Six spin-½ bosons on Haldane's sphere at 2l = 4 with V₀ and V₁ repulsion, total spin 1

N = 6 spin-½ bosons share the 5 orbitals of one Landau level on a sphere, a finite shell with l = 2. That is the value 2l = N − 2 of the Moore–Read ν = 1 state. With n_m the number of pairs of angular momentum 2l − m (spin triplets for even m, singlets otherwise), and Haldane's pseudopotentials V_m as coefficients,
H = n₀ + 0.25 n₁.
Bound the lowest energy E with total spin S = 1.

After allowing for any numerical error, bounds are rounded outwards (lower ones down, upper ones up), and the certificate's constant down. Gaps come from the printed numbers.

The 5 numbers n_m ≥ 0 sum to 15, of which S(S + 1)/2 + 3N(N − 2)/8 = 10 are triplets. Spread evenly over the pair states they give 6.88, the mean energy of all 420 states with S = S_z = 1. The best S = 1 vector in 100 occupation states (10 ms) gives E ≤ 3.82. Gaps to the upper bound are given as shares of the 3.06 gained below that mean.

Minimizing ⟨H⟩ over mean n_m, under conditions that every state obeys, bounds E from below. The rank-k density multipole has the square G_k = 6 + 2 Σ R_k(m) n_m ≥ 0, where the 6j symbol in R_k(m) = 5(−1)^m{2 2 4−m; 2 2 k} makes it a polynomial in x = (4 − m)(5 − m)/12 − 1: R₁ = x, R₂ = (12 x² + x − 4)/7. The spin density gives G′_k = 18 + 2 (Σ_triplet − 3 Σ_singlet) R_k n_m ≥ 0.
With G₁ alone, the minimum 2.96 has n₀ = 12/7, n₁ = 5 and n₂ = 58/7, where R₁ ≈ 0.667, 0, −0.500 and G₁ = 0.
With G₁ and G₂ alone, the minimum 3.30 has n₀ = 72/35, n₁ = 5, n₂ = 50/7 and n₄ = 0.8, where R₂ ≈ 0.286, −0.571, −0.214, 1.000 and G₁ = G₂ = 0.
Each row gives the bound, and the multipole that its minimum violates most (relative to its constant term), both from unrounded n_m.
conditions | E ≥ | gap | worst multipole | time
G_k, k ≤ 1 | 2.96 | 28% | G₂ = −2.3 | <1 ms
G_k, k ≤ 2 | 3.30 | 17% | all ≥ 0 | <1 ms
all G_k, G′_k | 3.30 | 17% | all ≥ 0 | <1 ms

A rounded certificate for the full linear program subtracts
0.364 G₁ + 0.15 G₂ + 0.007 (triplets − 10)
from H, leaving the constant −3.0140 and pair energies ≥ 0.4210. So E ≥ 15·0.4210 − 3.0140 ≥ 3.30. The best trial state's excess of 0.52 over that sits, by unrounded values, in G₂ (92%) and n₃ (7%), with the other 1% in smaller terms.

In all, 3.30 ≤ E ≤ 3.82.

The mean n_m at each optimum, and the structure factor from all the unrounded n_m (uncertified):
m | x | spread evenly | linear program | best trial
0 | 0.67 | 6.00 | 2.06 | 2.82
1 | 0 | 3.50 | 5.00 | 4.01
2 | −0.50 | 3.33 | 7.14 | 6.27
3 | −0.83 | 1.50 | 0 | 0.99
4 | −1.00 | 0.67 | 0.80 | 0.92
G_k/6 for k = 1, …, 4, linear program: 0, 0, 1.55, 1.83.
Best trial: 0.00, 0.53, 1.48, 1.59.

The same conditions, spin by spin:
S | E ≥ | E ≤
0 | 3.29 | 4.22
1 | 3.30 | 3.82
2 | 3.32 | 4.04
3 | 3.85 | 3.86
The ground state must have S = 0, 1 or 2. A Zeeman term −B S_z forces S = 3 when B > 0.54, and can't when 0 ≤ B < 0.01.